Antiferromagnetic spin-1 bosons on the ladder with unequal legs at filling 1

Each site of the infinite ladder with unequal legs (one leg of A sites and one of B sites) holds any number of spin-1 bosons, with Cartesian components a, b, c, total number n and total spin S. An A site (1/2 of all) has 2 AA bonds and 1 rung bond, and a B site has 2 BB bonds and 1 rung bond.
H = −Σ_AA K_ij − ½ Σ_BB K_ij − 3 Σ_rung K_ij + Σ u_i, with K_ij = a_i†a_j + b_i†b_j + c_i†c_j + h.c. and u = 15n(n − 1) + (3/2)(S² − 2n), to which B sites add 16n.
Bound e, the lowest energy per site at mean density ⟨n⟩ = 1.

Bounds and percentage ranges are rounded outwards (lower ends down, upper ends up). Gaps and other percentages come from the printed numbers.

Anderson's bound writes H as a sum of overlapping cluster Hamiltonians h, each at least its lowest level. A chemical potential handles the density: replacing u by v = u − 19.4n shifts e by −19.4. Each h conserves N = Σ n, so small N can be diagonalized (levels at or near the minimum are rounded down, to certified floors). For the tail of large N, h is bounded by a sum of one-site floors, since ±K_ij ≤ n_i + n_j, and S² ≥ 0 gives u ≥ −18n + 15n² before the shift on B.
An AA bond has h = −K₁₂ + 0.2(v₁ + v₂). For N = 0…4 the lowest levels are 0, −4.88, −8.4841, −8.48, −6.894. For whole n the floor is 3n² − 8.48n ≥ 8n − 22.44 on each end, so h ≥ 8N − 44.88, which is at least −4.88 from N = 5 on.
A BB bond has h = −½K₁₂ + (1/8)(v₁ + v₂). For N = 0…2 the lowest levels are 0, −0.925, −1.1528. For whole n the floor is 1.875n² − 3.175n ≥ 2n − 3.3 on each end, so h ≥ 2N − 6.6, which is at least −0.6 from N = 3 on.
A rung bond, from A to B, has h = −3K₁₂ + 0.6v₁ + ¾v₂. For N = 0…3 the lowest levels are 0, −12.541, −17.0068, −13.477. For whole n the floor is 9n² − 25.44n ≥ 20n − 55.32 on A and 11.25n² − 19.05n ≥ 20n − 33.1 on B, so h ≥ 20N − 88.42, which is at least −8.42 from N = 4 on.
So e ≥ 19.4 + 1/2 × (−8.4841) + 1/2 × (−1.1528) + 1/2 × (−17.0068) ≥ 6.078.

Trial states bound e from above. The best Gutzwiller product of one-site states that was found has probabilities P(0), P(1), … ≈ 0.013, 0.826, 0.160, 0.001, <0.001, … with a condensate amplitude of 0.59 on A, and 0.162, 0.826, 0.012, <0.001, … with a condensate amplitude of 0.51 on B. From its unrounded amplitudes, on-site energy 9.1269 and hopping −1.3767 give e ≤ 7.751. Products of clusters of 2 sites, holding all the rung bonds, give 6.904. Matrix-product states of bond dimension 2, 4 and 8 give 7.287, 6.970 and 6.832.

In the table, a cluster's bonds first have equal weights within a class, each with its share of its ends. Then each u, n and bond gets its own weight. The chemical potential is optimized for every entry. Sectors up to the listed N (lower for a row's smaller clusters) are certified one by one, on symmetric states, which hold the lowest level by Perron–Frobenius. A star is all the bonds at one site. Gaps from the reweighted bounds to 6.832 are relative to T = 2.02, the size of the hopping energy in the matrix-product state.
clusters | sites | N ≤ | states in the largest sector | e ≥ (equal) | e ≥ (reweighted) | gap | seconds
bonds | 2, 2, 2 | 11 | 4368 | 6.078 | 6.185 | 32% | 1
pairs of adjacent bonds of one class + rung bonds | 3, 3, 2 | 8 | 6582 | 6.203 | 6.260 | 28% | 2
stars | 4, 4 | 10 | 181974 | 6.603 | 6.704 | 6.3% | 170
4-rings | 4 | 10 | 176484 | 6.675 | 6.675 | 7.8% | 21

Once averaged over the lattice's symmetries, a state has the same ⟨n⟩, ⟨u⟩ and ⟨K⟩ throughout each class, and reweighting exploits that. The optimum of the equally weighted stars has these uncertified averages:
part | averages | its best share of the class's u or K
α: 1 A site of degree 3 | ⟨n⟩ = 1.19, ⟨u⟩ = 5.10 | 0.76
β: 2 A sites of degree 1 | ⟨n⟩ = 1.01, ⟨u⟩ = 0.91 | 0.13
γ: 1 B site of degree 1 | ⟨n⟩ = 0.82, ⟨u⟩ = 13.35 | 0.44
2 AA bonds α–β | ⟨K⟩ = 0.65 | 1.00
1 rung bond α–γ | ⟨K⟩ = 1.33 | 0.67
δ: 1 B site of degree 3 | ⟨n⟩ = 0.84, ⟨u⟩ = 13.89 | 0.49
ε: 2 B sites of degree 1 | ⟨n⟩ = 0.99, ⟨u⟩ = 15.99 | 0.07
ζ: 1 A site of degree 1 | ⟨n⟩ = 1.17, ⟨u⟩ = 4.45 | 0.11
2 BB bonds δ–ε | ⟨K⟩ = 0.29 | 1.00
1 rung bond δ–ζ | ⟨K⟩ = 1.34 | 0.33
After reweighting, ⟨u⟩ = 4.25 on A sites, ⟨u⟩ = 13.81 on B sites, ⟨K⟩ = 0.59 on AA bonds, ⟨K⟩ = 1.28 on rung bonds and ⟨K⟩ = 0.45 on BB bonds. Leaving the weights of n, of u or of the bonds unoptimized gives 6.671, 6.671 or 6.694. With all weights free, also making equivalent sites agree on every P(n) up to n = 4 gives 6.713. Thus 6.713 ≤ e ≤ 6.832, and the Gutzwiller bound is too high by 45% to 52% of T.

With the hopping scaled by s, using reweighted pairs of adjacent bonds of one class + rung bonds:
s | e ≥ | Gutzwiller e ≤
1/4 | 7.881 | 8.000
1/2 | 7.525 | 8.000
3/4 | 6.966 | 7.986
5/4 | 5.459 | 7.328
3/2 | 4.594 | 6.782
2 | 2.750 | 5.441
As e is concave in s, the true hopping energy at s = 1 is at least (2.75 − 6.832)/1 = −4.082 and at most (6.832 − 7.881)/0.75 < −1.398.